A rational local energy for a quadratic-plus-quartic potential in four dimensions

(a) A particle in four dimensions has H = −∇² + V with V = 4r⁴ − 4r² (ħ²/2m = 1). E₀ is its lowest energy. Bound E₀ by Barta's inequality, with a polynomial factor in the positive function, and by a trial state.
(b) E₀ is its lowest energy with angular momentum ℓ = 2. The rest is as in (a).

Bounds are rounded outwards (lower ones down, upper ones up). Gaps and percentages come from the rounded numbers as printed.

(a) The ground state has no node, so work among radial states. Here ∇²ψ = ψ″ + 3ψ′/r, with weight r³.

If ψ > 0 and U = Hψ/ψ, the energy of any gψ is ∫ψ²(g′² + Ug²) with the same weight, so E₀ ≥ inf U.

Take ψ = φ = e^(−r²). Then
  ψ′/φ = −2r
  ∇²ψ/φ = 4r² − 8
  U = 4r⁴ − 8r² + 8
  U − 4 = 4r⁴ − 8r² + 4 = 4(r² − 1)² ≥ 0
so E₀ ≥ 4.

Take ψ = (1 + r²)φ with φ = e^(−8r²/5). Then
  ψ′/φ = −16r³/5 − 6r/5
  ∇²ψ/φ = 256r⁴/25 − 384r²/25 − 24/5
  U = (4r⁶ − 256r⁴/25 + 284r²/25 + 24/5)/(1 + r²)
  (r² + 1)(U − 24/5) = 4r⁶ − 256r⁴/25 + 164r²/25 = 4r²(r² − 32/25)² + 4r²/625 ≥ 0
so E₀ ≥ 24/5 = 4.8.

Take ψ = (1 + 31r²/25 + 19r⁴/25)φ with φ = e^(−2r²). Then
  ψ′/φ = −76r⁵/25 − 48r³/25 − 38r/25
  ∇²ψ/φ = 304r⁶/25 − 416r⁴/25 − 136r²/25 − 152/25
  U = (76r⁸/25 − 256r⁶/25 + 392r⁴/25 + 36r²/25 + 152/25)/(1 + 31r²/25 + 19r⁴/25)
  (19r⁴ + 31r² + 25)(U − 132/25) = 76r⁸ − 256r⁶ + 7292r⁴/25 − 3192r²/25 + 20 = 76(r⁴ − 32r²/19 + 1/2)² + 48r⁴/475 + 8r²/25 + 1 ≥ 0
so E₀ ≥ 132/25 = 5.28.

Upper bound. The mean energy of any trial state is at least E₀. The state ψ = e^(−ar²/2) has ⟨rⁿ⁺²⟩/⟨rⁿ⟩ = (n + 4)/(2a), and kinetic energy 2a. So ⟨H⟩ = 2a + 24/a² − 8/a, which has a minimum near a = 2.43, and a = 5/2 gives E₀ ≤ 5 + 96/25 − 16/5 = 141/25 = 5.64.

A more flexible state does better. Take ψ = (1 + 3r²/2)φ with φ = e^(−7r²/4), so that ψ′/φ = −21r³/4 − r/2. Averaging over the normalized φ², ⟨rⁿ⁺²⟩/⟨rⁿ⟩ = (n + 4)/7, so ⟨r²⟩ = 4/7, ⟨r⁴⟩ = 24/49, ⟨r⁶⟩ = 192/343 and ⟨r⁸⟩ = 1920/2401. Then
  norm = ⟨9r⁴/4 + 3r² + 1⟩ = 54/49 + 12/7 + 1 = 187/49
  kinetic = ⟨441r⁶/16 + 21r⁴/4 + r²/4⟩ = 108/7 + 18/7 + 1/7 = 127/7
  potential = ⟨9r⁸ + 3r⁶ − 8r⁴ − 4r²⟩ = 17280/2401 + 576/343 − 192/49 − 16/7 = 6416/2401
and E₀ ≤ (127/7 + 6416/2401)/(187/49) = 49977/9163 < 5.455.

So 5.280 ≤ E₀ ≤ 5.455, a gap of 2.7% of the zero-point energy (6.44). Numerically (uncertified) E₀ ≈ 5.4372. On the same scale the lower bounds 4.000, 4.800 and 5.280 miss it by 22%, 9.9% and 2.4%, and the upper bounds 5.640 and 5.455 by 3.1% and 0.28%.

(b) Writing ψ = r²Yf(r), with Y a spherical harmonic, makes f a radial function in 8 dimensions, with ∇²f = f″ + 7f′/r and weight r⁷.

If f > 0 and U = Hf/f, the energy of any gf is ∫f²(g′² + Ug²) with the same weight, so E₀ ≥ inf U.

Take f = φ = e^(−3r²/2). Then
  f′/φ = −3r
  ∇²f/φ = 9r² − 24
  U = 4r⁴ − 13r² + 24
  U − 67/5 = 4r⁴ − 13r² + 53/5 = 4(r² − 13/8)² + 3/80 ≥ 0
so E₀ ≥ 67/5 = 13.4.

Take f = (1 + 3r²/4)φ with φ = e^(−7r²/4). Then
  f′/φ = −21r³/8 − 2r
  ∇²f/φ = 147r⁴/16 − 77r²/4 − 16
  U = (3r⁶ − 131r⁴/16 + 61r²/4 + 16)/(1 + 3r²/4)
  (3r² + 4)(U − 115/8) = 12r⁶ − 131r⁴/4 + 143r²/8 + 13/2 = 12r²(r² − 3/2)² + (13/4)(r² − 73/52)² + 79/832 ≥ 0
so E₀ ≥ 115/8 = 14.375.

Take f = (1 + r² + 7r⁴/8)φ with φ = e^(−9r²/4). Then
  f′/φ = −63r⁵/16 − r³ − 5r/2
  ∇²f/φ = 567r⁶/32 − 171r⁴/4 + 5r²/4 − 20
  U = (7r⁸/2 − 551r⁶/32 + 171r⁴/4 − 21r²/4 + 20)/(1 + r² + 7r⁴/8)
  (7r⁴ + 8r² + 8)(U − 151/10) = 28r⁸ − 551r⁶/4 + 2363r⁴/10 − 814r²/5 + 196/5 = 28(r⁴ − 551r²/224 + 7/6)² + (63001/62720)(r² − 784/753)² + 5099r⁴/9408 ≥ 0
so E₀ ≥ 151/10 = 15.1.

Upper bound. Take f = φ = r e^(−11r²/6), so that f′/φ = 1/r − 11r/3. Averaging over the normalized φ², ⟨rⁿ⁺²⟩/⟨rⁿ⟩ = 3(n + 10)/22, so ⟨1/r²⟩ = 11/12, ⟨r²⟩ = 15/11 and ⟨r⁴⟩ = 270/121. Then
  kinetic = ⟨121r²/9 − 22/3 + 1/r²⟩ = 55/3 − 22/3 + 11/12 = 143/12
  potential = ⟨4r⁴ − 4r²⟩ = 1080/121 − 60/11 = 420/121
and E₀ ≤ 143/12 + 420/121 = 22343/1452 < 15.388.

A more flexible state does better. Take f = (1 + 2r²)φ with φ = e^(−2r²), so that f′/φ = −8r³. Averaging over the normalized φ², ⟨rⁿ⁺²⟩/⟨rⁿ⟩ = (n + 8)/8, so ⟨r²⟩ = 1, ⟨r⁴⟩ = 5/4, ⟨r⁶⟩ = 15/8 and ⟨r⁸⟩ = 105/32. Then
  norm = ⟨4r⁴ + 4r² + 1⟩ = 5 + 4 + 1 = 10
  kinetic = ⟨64r⁶⟩ = 120
  potential = ⟨16r⁸ − 12r⁴ − 4r²⟩ = 105/2 − 15 − 4 = 67/2
and E₀ ≤ (120 + 67/2)/10 = 307/20 = 15.35.

So 15.100 ≤ E₀ ≤ 15.350, a gap of 1.5% of the height above the bottom of the well (16.3). Numerically (uncertified) E₀ ≈ 15.3276. On the same scale the lower bounds 13.400, 14.375 and 15.100 miss it by 12%, 5.8% and 1.4%, and the upper bounds 15.388 and 15.350 by 0.37% and 0.14%.